Weighted clusters for the mixed-field Ising antiferromagnet on the pendant-spin Shastry–Sutherland lattice, J = (1, 1, 1), g = 3, h = 1.2

Spins 1/2 with Pauli matrices X, Y, Z sit on the infinite Shastry–Sutherland lattice with one extra site hanging from every site. Its 2D cell has eight sites (A1 to A4, B1 to B4), and A2(−1,0) is A2 shifted by (−1,0) cells. Each cell's 14 bonds form three symmetry classes:
class 1, J₁ = 1: A1–A2, A1–A2(−1,0), A1–A4, A1–A4(0,1), A2–A3, A2–A3(0,1), A3–A4, A3–A4(1,0) (making a connected net)
class 2, J₂ = 1: A1–A3(−1,1), A2–A4 (making dimers)
class 3, J₃ = 1: A1–B4, A2–B3, A3–B1, A4–B2 (to the pendant sites, making dimers)
H = Σ J ZᵢZⱼ − h Σ Xᵢ − g Σ Zᵢ counts each bond once, with g = 3 and h = 1.2. Bound the ground-state energy per site, e.

Bounds are rounded outwards (lower ones down, upper ones up). Unless stated otherwise, gaps and percentages come from the printed numbers.

Let z₁, z₂, z₃ be the means of ⟨ZZ⟩ over each class, x(A), x(B) those of ⟨X⟩ over each letter's sites and m(A), m(B) those of ⟨Z⟩ over each letter's sites. Then e = z₁ + 0.25 z₂ + 0.5 z₃ − 0.6 x(A) − 0.6 x(B) − 1.5 m(A) − 1.5 m(B). A site's X term anticommutes with its half of its bonds plus its Z term, of norm 6 at an A site and 3.5 at a B site. Their squares add, so e ≥ −(1/2)√(1.2² + 6²) − (1/2)√(1.2² + 3.5²) ≥ −4.9095.

Any state bounds e from above. These repeat a unit along the given cell vectors, perhaps with commuting or disjoint gates on top, so that interval arithmetic can evaluate them on the infinite lattice.
optimized unit | repeated by | e ≤
eight unentangled spins | (1,0) (0,1) | −2.5532
eight spins with 14 commuting gates exp(−iθSᶻSᶻ), one a bond, in local axes | (1,0) (0,1) | −2.5672
one 16-site cluster | (1,1) (1,−1) | −2.5643
one 16-site cluster joined by two 4-site gates | (1,0) (0,2) | −2.5699

For Anderson's cluster bound, spread one cell's total couplings, 8 for z₁, 2 for z₂, 4 for z₃, −4.8 for x(A), −4.8 for x(B), −12 for m(A) and −12 for m(B), over the matching terms in a cluster, to make an operator W. Averaged over its symmetry copies, ⟨W⟩ = 8e in the ground state, so e ≥ λ/8 for its lowest eigenvalue λ. The weights can be tuned, and other terms added with weights that cancel over equivalent places, since neither changes that average. These are four of 34 clusters tried with tuned weights, each the best trade-off of bound and simplicity in its size range, except III, picked as a weaker contrast:
I, a class-2 bond with two of its eight neighbours and two further sites: A1, A3(−1,1), A2(−1,0), A4(0,1), B2(0,1), B3(−1,0)
II, A1 with five of its six neighbours and two further sites: A1, A3(−1,1), A2(−1,0), A4(0,1), A2, A4, B2(0,1), B3(−1,0)
III, a class-2 bond with six of its eight neighbours: A1, A3(−1,1), B4, B1(−1,1), A2, A4, A2(−1,1), A4(−1,1)
IV, a class-3 bond with its five neighbours and four further sites: A1, B4, A3(−1,1), A2, A4, A3, B1(−1,1), A2(−1,0), A4(0,1), A2(−1,1), A4(−1,1)

The table has certified lower bounds on e, with the number of free weights in brackets. The gap is from a row's best bound to the best trial state's energy, relative to that energy's magnitude, 2.5699.
cluster | sites | bonds by class | equal weights | tuned weights | added pair terms | added three-site terms | gap | seconds
I | 6 | 4+1+2 | −2.9387 | −2.6441 (2) | none free | none free | 2.9% | 0.2
II | 8 | 6+2+2 | −2.9461 | −2.6136 (9) | −2.6007 (27) | −2.5993 (93) | 1.1% | 2
III | 8 | 4+3+2 | −3.4120 | −2.6511 (3) | −2.6397 (6) | none free | 2.7% | 0.4
IV | 11 | 10+3+2 | −3.4498 | −2.6016 (19) | −2.5927 (90) | not run | 0.89% | 26
On IV, tuned weights close 96% of the gap from −3.4498 and added pair terms 1.0%.

Number the sites of II from 1 to 8. Each row's terms share its weight evenly.
for | terms | equal weight | mean in a ground state of that W | tuned weight
z₁ | 1–3, 1–4 | 8/3 | −0.868 | 3.23
z₁ | 1–5, 1–6 | 8/3 | 0.227 | 2.5
z₁ | 2–3, 2–4 | 8/3 | −0.911 | 2.27
z₂ | 1–2 | 1 | 0.878 | 1.54
z₂ | 5–6 | 1 | −0.241 | 0.46
z₃ | 3–8, 4–7 | 4 | −0.895 | 4
x(A) | 1 | −0.8 | 0.366 | −2.55
x(A) | 2 | −0.8 | 0.225 | −0.3
x(A) | 3, 4 | −1.6 | 0.340 | −1.95
x(A) | 5, 6 | −1.6 | 0.858 | 0
x(B) | 7, 8 | −4.8 | 0.294 | −4.8
m(A) | 1 | −2 | 0.902 | −3.28
m(A) | 2 | −2 | 0.973 | −1.26
m(A) | 3, 4 | −4 | −0.932 | −6.27
m(A) | 5, 6 | −4 | 0.300 | −1.19
m(B) | 7, 8 | −12 | 0.955 | −12
Equal weights let m(A) be −0.932 on site 3 but 0.973 on the equivalent site 2. Tuning gives these two terms the weights −3.1 and −1.3, and both means become 0.251 in a mixture of the tuned W's lowest states. With these rounded weights, interval Cholesky factorization proves W ≥ −20.9184, so e ≥ −2.6148. The table's −2.6136 comes from a separate certificate, with the weights tuned to seven decimals.

That optimum still tells apart operators that the lattice makes equivalent. Added terms equalize the sets (a), (b) and (c) in turn, each the best of up to four tried, using five of the 18 further free weights.
set | added terms | mean just before its turn | weight
(a) | Y₁Y₃, Y₁Y₄ | 0.153 | −0.87
(a) | Y₁Y₅, Y₁Y₆ | 0.224 | 0.35
(a) | Y₂Y₄, Y₂Y₃ | 0.325 | 0.52
(b) | X₁Z₂ | 0.091 | 0.28
(b) | Z₁X₂ | 0.025 | −0.27
(b) | X₅Z₆, Z₅X₆ | 0.008 | −0.01
(c) | X₃Z₆, X₄Z₅ | 0.162 | 0.11
(c) | Z₄X₅, Z₃X₆ | 0.031 | −0.11
The 16 earlier weights are now 1.98, 3.78, 2.24, 1.27, 0.73, 4, −2.62, −0.53, −1.48, −0.17, −4.8, −3.06, −1.45, −5.54, −1.95, −12. With this rounding, W ≥ −20.8303, so e ≥ −2.6038, a gain of 0.011. With unrounded weights, the three steps bring 78%, 11% and 11% of the gain. The table's −2.6007 comes from a separate certificate, with all 27 free weights tuned to seven decimals.

The best lower bound is the table's entry for IV with added pair terms, whose certificate isn't printed. So −2.5927 ≤ e ≤ −2.5699, which is 0.0167 to 0.0395 below the unentangled state's −2.5532. Diagonalizing 16 sites with periods (1,1) (1,−1) gives an uncertified −2.5743.
uncertified mean | optimum of cluster IV | best trial state | difference × coefficient in e
z₁ | −0.3212 | −0.5259 | −0.2047
z₂ | 0.0021 | 0.4999 | 0.1245
z₃ | 0.1789 | 0.1206 | −0.0292
x(A) | 0.6527 | 0.5943 | 0.0350
x(B) | 0.4249 | 0.4170 | 0.0047
m(A) | 0.2442 | 0.1790 | 0.0978
m(B) | 0.8991 | 0.9027 | −0.0054
The last column adds up to 0.0227, which differs from cluster IV's gap of 0.0228 owing to rounding.

Retuning cluster IV, without added terms, at other values of g gives these bounds, beside some of its uncertified means:
g | e ≥ | m(A) | m(B)
0 | −1.6409 | −0.0001 | 0.0001
1 | −1.7531 | 0.02 | 0.44
2 | −2.0953 | 0.08 | 0.78
4 | −3.2139 | 0.35 | 0.94
5 | −3.9008 | 0.49 | 0.96
7 | −5.5337 | 0.81 | 0.98
Used as a trial state at another g, the original ground state has energy e + (−0.5 m(A) − 0.5 m(B))(g − 3), which can't be below that row's bound. Since e ≤ −2.5699, g = 4 gives 0.5 m(A) + 0.5 m(B) ≤ (−3.2139 + 2.5699)/(−1) ≤ 0.644 and g = 2 gives 0.5 m(A) + 0.5 m(B) ≥ (−2.0953 + 2.5699)/1 ≥ 0.474.